Glauber dynamics of the three-state Potts model on the honeycomb lattice

Every site of the honeycomb lattice (each site has 3 neighbours) has a colour a, b or c. A configuration's weight has a factor 3 per bond with equal colours and 2 per a. At rate 1 each site is redrawn given the rest. Bound the generator's least nonzero decay rate Δ, for all large periodic systems whose sides are multiples of 6 cells.

All bounds and ranges are rounded outwards (lower limits down, upper ones up).

Dobrushin's bound. A one-site difference between two coupled copies heals at rate 1. It spreads to a neighbour no faster than its influence, the total variation by which it changes that neighbour's law. So Δ ≥ 1 − Σ influence. Throughout, outside neighbours are treated as independent, even if shared or adjacent, which only adds cases. A site's law, as one neighbour (the partner) changes, with one row for each value of its odds, up to symmetry:
other neighbours | odds a:b:c without the partner | odds if the partner is a, b, c | influence
aa | 18:1:1 | 54:1:1, 18:3:1, 18:1:3 | 45/308
ab | 6:3:1 | 18:3:1, 6:9:1, 2:1:1 | 39/88
bc | 2:3:3 | 2:1:1, 2:9:3, 2:3:9 | 3/7
bb | 2:9:1 | 6:9:1, 2:27:1, 2:9:3 | 27/80
Here 1 − (3·39/88) is −29/88, so it fails.

Pairs. Minus the generator is a sum H of projectors hₓ = 1 − (conditional average over site x), which commute unless adjacent, so H² ≥ H + Σ{h,h′} over bonds. Also {h,h′} ≥ −c(h + h′), with c the two sites' maximal correlation given the rest. The largest distinct values:
their odds without each other | joint weights | c²
6:3:1, 6:3:1 | [[36,6,2], [6,9,1], [2,1,1]] | 0.1888
6:3:1, 6:1:3 | [[108,6,18], [18,9,9], [6,1,9]] | 0.1329
6:3:1, 2:9:1 | [[36,54,6], [6,81,3], [2,9,3]] | 0.1404
6:3:1, 2:3:3 | [[36,18,18], [6,27,9], [2,3,9]] | 0.1631
2:9:1, 2:3:3 | [[12,6,6], [18,81,27], [2,3,9]] | 0.1246
2:3:3, 2:3:3 | [[4,2,2], [2,9,3], [2,3,9]] | 9/49
So c ≤ 0.4346. Then 1 − (3·0.4346) is about −0.30, so it fails.

Clusters. A semidefinite program shares the products in H² among the bonds and the connected sets of k sites, so that each set's Σb{h,h′} + Σah is ≥ 0 for every boundary. Then Δ ≥ 1 − Σa, summed over the sets that contain a site.
k | shapes | boundary cases | Δ ≥ (each a constant) | Δ ≥ (each a depends on the neighbours) | unknowns in the latter | seconds
2 | 1 | 21 | fails (≈ −0.30) | fails (≈ −0.10) | 18 | 0.03
3 | 1 | 84 | fails (≈ −0.23) | fails (≈ −0.043) | 56 | 0.8

Upper bound. Δ ≤ ⟨H²⟩/⟨H⟩ for any test function. Take Σεₓuₓ, with u = 1, 0, 0 on a, b, c and ε of one sign. With dₓ = hₓuₓ, the ratio is 1 + 2Σ_bonds Re(ε*ε′)⟨dd′⟩/Σ_sites |ε|²⟨d²⟩. Each average lies between its extremes over all boundary conditions of a surrounding patch:
patch | ⟨d²⟩ | ⟨dd′⟩ | Δ ≤
6 sites (0.01 s) | 0.051 to 0.185 | −0.0558 to −0.0089 | 0.856
10 sites (0.03 s) | 0.054 to 0.157 | −0.0519 to −0.0096 | 0.817
12 sites (0.1 s) | 0.055 to 0.143 | −0.0457 to −0.01 | 0.791
Per cell, the last is 1 + (−6·0.01)/(2·0.143). So Δ ≤ 0.791, and none of these lower bounds is positive.